The quadrupole polarizability of Hulthén's screened hydrogen atom (screening 3/2), in three dimensions

One particle moves in the 3D continuum with H = −½∇² + V and V = −(3/2)/(exp(3r/2) − 1). The positive function ψ = [exp(−r/4) − exp(−7r/4)]/r solves Hψ = Eψ with E = −1/32, and so is the ground state. For W = r² P₂(cos θ), bound α = 2⟨Wψ|(H − E)⁻¹|Wψ⟩/⟨ψ|ψ⟩ from both sides, using only averages in ψ. Bounds are rounded outwards. Widths are taken from the printed bounds; other table entries, intermediate steps and diagnostics use unrounded values.

As an exception, percentages come from the printed numbers.

The density ψ² has ⟨r²⟩ = 1185/98, ⟨r³⟩ = 101685/1372, ⟨r⁴⟩ = 2862963/4802, ⟨r⁵⟩ ≈ 5970.47 and ⟨r⁶⟩ ≈ 71671.3. With u = rψ′/ψ, ⟨u²r²⟩ = 19107/224, ⟨u²r³⟩ ≈ 742.785 and ⟨u²r⁴⟩ ≈ 8053.65, and by parts ⟨2urᵏ⟩ = −(k + 3)⟨rᵏ⟩. The angular factor Y = P₂(cos θ) has mean square 1/5, and −r²∇²Y = 6Y.

For a trial response Fψ, the energy above E is ½⟨|∇F|²⟩, so Hylleraas's principle reads α ≥ ⟨4FW − |∇F|²⟩. With F = f(r)Y this is (1/5)⟨4fr² − f′² − 6f²/r²⟩. The best multiple of r² gives Kirkwood's α ≥ (1/5)×(2862963/2401)²/(5925/49) ≈ 2351. Adding r³ gives the matrix [5925/49, 305055/343; 305055/343, 42944445/4802] and source v = (1192.40, 11940.9), so f = 0.1507 r² + 1.320 r³ and α ≥ (1/5)×15944.5 ≈ 3188.9.

From above, take any flow J that carries the induced charge, −∇·(ψ²J) = 2ψ²W. Then ⟨4FW − |∇F|²⟩ = ⟨|J|² − |J − ∇F|²⟩, so α ≤ ⟨|J|²⟩ (Thomson's principle), with no need for a gap. For J = aY r̂ + br∇Y, any a(r) fixes 6b = 2r³ + ra′ + (2 + 2u)a, and α ≤ (1/5)⟨a² + 6b²⟩. A purely angular flow gives α ≤ (2/15)⟨r⁶⟩ ≈ 9557. For a = cr, the bound is (1/30)[286685 − 2×(11451852/2401)c + Bc²], with B = 4×(19107/224) − 15×(1185/98) = 62649/392. At c ≈ 29.84 it is α ≤ 4812. Two terms have B = [159.819, 1192.39; 1192.39, 11943.7] and the source 4v, so a = 0.02847 r + 3.996 r² and α ≤ 3189.2.

With n terms on each side (powers 2, 3, 4, 5, … in f, and one lower in a):
n | ms | α ≥ | α ≤ | width/α
1 | 1 | 2350 | 4820 | 77%
2 | 3 | 3188.90 | 3189.17 | 0.0085%
3 | 6 | 3188.97 | 3189.17 | 0.0063%
4 | 13 | 3189.02 | 3189.16 | 0.0044%
6 | 26 | 3189.079 | 3189.134 | 0.0017%
8 | 44 | 3189.096 | 3189.117 | 0.00066%
12 | 99 | 3189.1022 | 3189.1037 | 4.7×10⁻⁵%

Before rounding, the width is exactly ⟨|J − ∇F|²⟩. The flow accounts for 66% of it at n = 1 and 25% at n = 2. Kirkwood's value, 2351.72, is 26% too low. Read backwards with the last row, Unsöld's α ≤ 2⟨W²⟩/Δ limits the gap Δ from E to this channel's spectrum to at most 0.07478, which says less than the continuum's threshold, 1/32 above E.